Band bottom of a base-centred orthorhombic array of antidots with space group Cmcm

A particle in the infinite continuum has H = −∇²/(4π²) + V. The cell is spanned by perpendicular vectors of lengths 1, 1.25 and 1.5, with the extra translation (1/2, 1/2, 0). With centres in fractional coordinates, V = 4 in cubes of side 0.54 (parallel to the axes) centred at (0, 0.45, 1/4) and (0, 0.55, 3/4); and V = 0 elsewhere. Bound its least energy E₀.

Bounds are rounded outwards (lower ones down, upper ones up), and each term in a sum's upper bound is rounded up. Percentage widths come from the printed numbers.

The cubes fill f = 4×0.54³/1.875 ≈ 0.335923 of the cell. So ⟨V⟩ ≈ 1.34369, its variance is σ² ≈ 3.569, and 0 ≤ E₀ ≤ 1.344. Wave vectors are listed in the reciprocal basis, so exp(2πi G·r) is periodic for integers G = (h, j, l) with h + j even, and |G|² = h² + 0.64j² + (4/9)l². The ground state is periodic, and every wave but the constant has kinetic energy t = |G|² ≥ 4/9. Temple's bound fails, since 4/9 doesn't exceed ⟨V⟩. Capping all those t at 4/9 lowers H to 4/9 + V minus 4/9 times the projector on the constant. So E is a lower bound if 4/9 + V − E is positive, with harmonic mean at least 4/9. At E = 0.138 that mean is 1/(0.335923/(4/9 + 3.862) + 0.664077/(4/9 − 0.138)) ≈ 0.4454.

The Fourier coefficients are V(G) = V f F S, where F is the product of sin x/x at x = π × side × each Cartesian component of G, and S is the mean of exp(−2πi G·r) over the centres. Let w sum |V(G)|² over a set of equivalent G, so that by Parseval the w total σ². Among the first shells, it vanishes for (0, 0, 1) and (0, 0, 3). Off the constant, H ≥ t, so by the Schur complement any E below 4/9 with Σ w/(t − E) ≤ ⟨V⟩ − E is a lower bound. Try E = −0.076, with F and w calculated from unrounded values:

G | count | t | F | S | w | w/(t + 0.076) ≤
(1, 1, 0) | 4 | 1.64 | 0.421 | −0.951 | 1.1584 | 0.6751
(0, 0, 2) | 2 | 16/9 | 0.341 | −1 | 0.4190 | 0.2261
(1, 1, 1) | 8 | 469/225 | 0.337 | −0.309 | 0.1566 | 0.0725
(0, 2, 0) | 2 | 2.56 | 0.153 | 0.809 | 0.05508 | 0.0209
(0, 2, 1) | 4 | 676/225 | 0.122 | 0.588 | 0.0372 | 0.0121
(1, 1, 2) | 8 | 769/225 | 0.143 | 0.951 | 0.2688 | 0.0770
(2, 0, 0) | 2 | 4 | −0.073 | 1 | 0.0194 | 0.0048

The remaining 1.4545, or 41% of σ², has t ≥ 976/225 and adds at most 0.3296. The total, 1.4181, is under ⟨V⟩ − E ≥ 1.4196, so E₀ ≥ −0.076, which is worse than 0.138, and even than min V.

Now keep all waves below t = Λ, and write [g] for a function's matrix in them. Schur's bound subtracts ([V²] − [V]²)/(Λ − E) from [V]. Capping the kinetic energy at Λ replaces [V] by [1/(Λ + V − E)]⁻¹ − Λ + E, since a positive g is at least [1/g]⁻¹. Either way, E is a lower bound if t plus that matrix has no eigenvalue below E.

waves | Λ | Ritz (upper) | Schur | capped | width/(⟨V⟩ − E₀) | time
1 | 4/9 | 1.35 | −1.05 | 0.13 | 177% | 3 ms
17 | 2.56 | 0.73 | 0.23 | 0.49 | 35% | 3 ms
43 | 5.64 | 0.71 | 0.51 | 0.58 | 19% | 6 ms
157 | 11.4 | 0.664 | 0.617 | 0.627 | 5.4% | 27 ms
399 | 21.9 | 0.658 | 0.640 | 0.641 | 2.5% | 0.2 s
983 | 40.3 | 0.6544 | 0.6472 | 0.6476 | 0.99% | 1.9 s

So 0.6476 ≤ E₀ ≤ 0.6544. The table's percentages take ⟨V⟩ − E₀ as 0.68929. From 157 waves on, the width falls about as Λ^−1.3. The Ritz state has kinetic energy 0.35, and 7.7% of its weight in the cubes, which fill 34%.

Second-order perturbation theory has Σw/t ≈ 0.7063 + 0.2357 + 0.0751 + 0.0215 + 0.0124 + 0.0786 + 0.0049, plus at most 0.3354. Its energy, in [−0.127, 0.210], is provably too low.

At other strengths:

V scaled by | ⟨V⟩ | capped, one wave | E₀ from 399 waves
−1 | −1.344 | −3.717 | [−2.616, −2.594]
0.25 | 0.336 | 0.112 | [0.2682, 0.2700]
1 | 1.344 | 0.138 | [0.641, 0.658]
4 | 5.375 | 0.146 | [0.982, 1.053]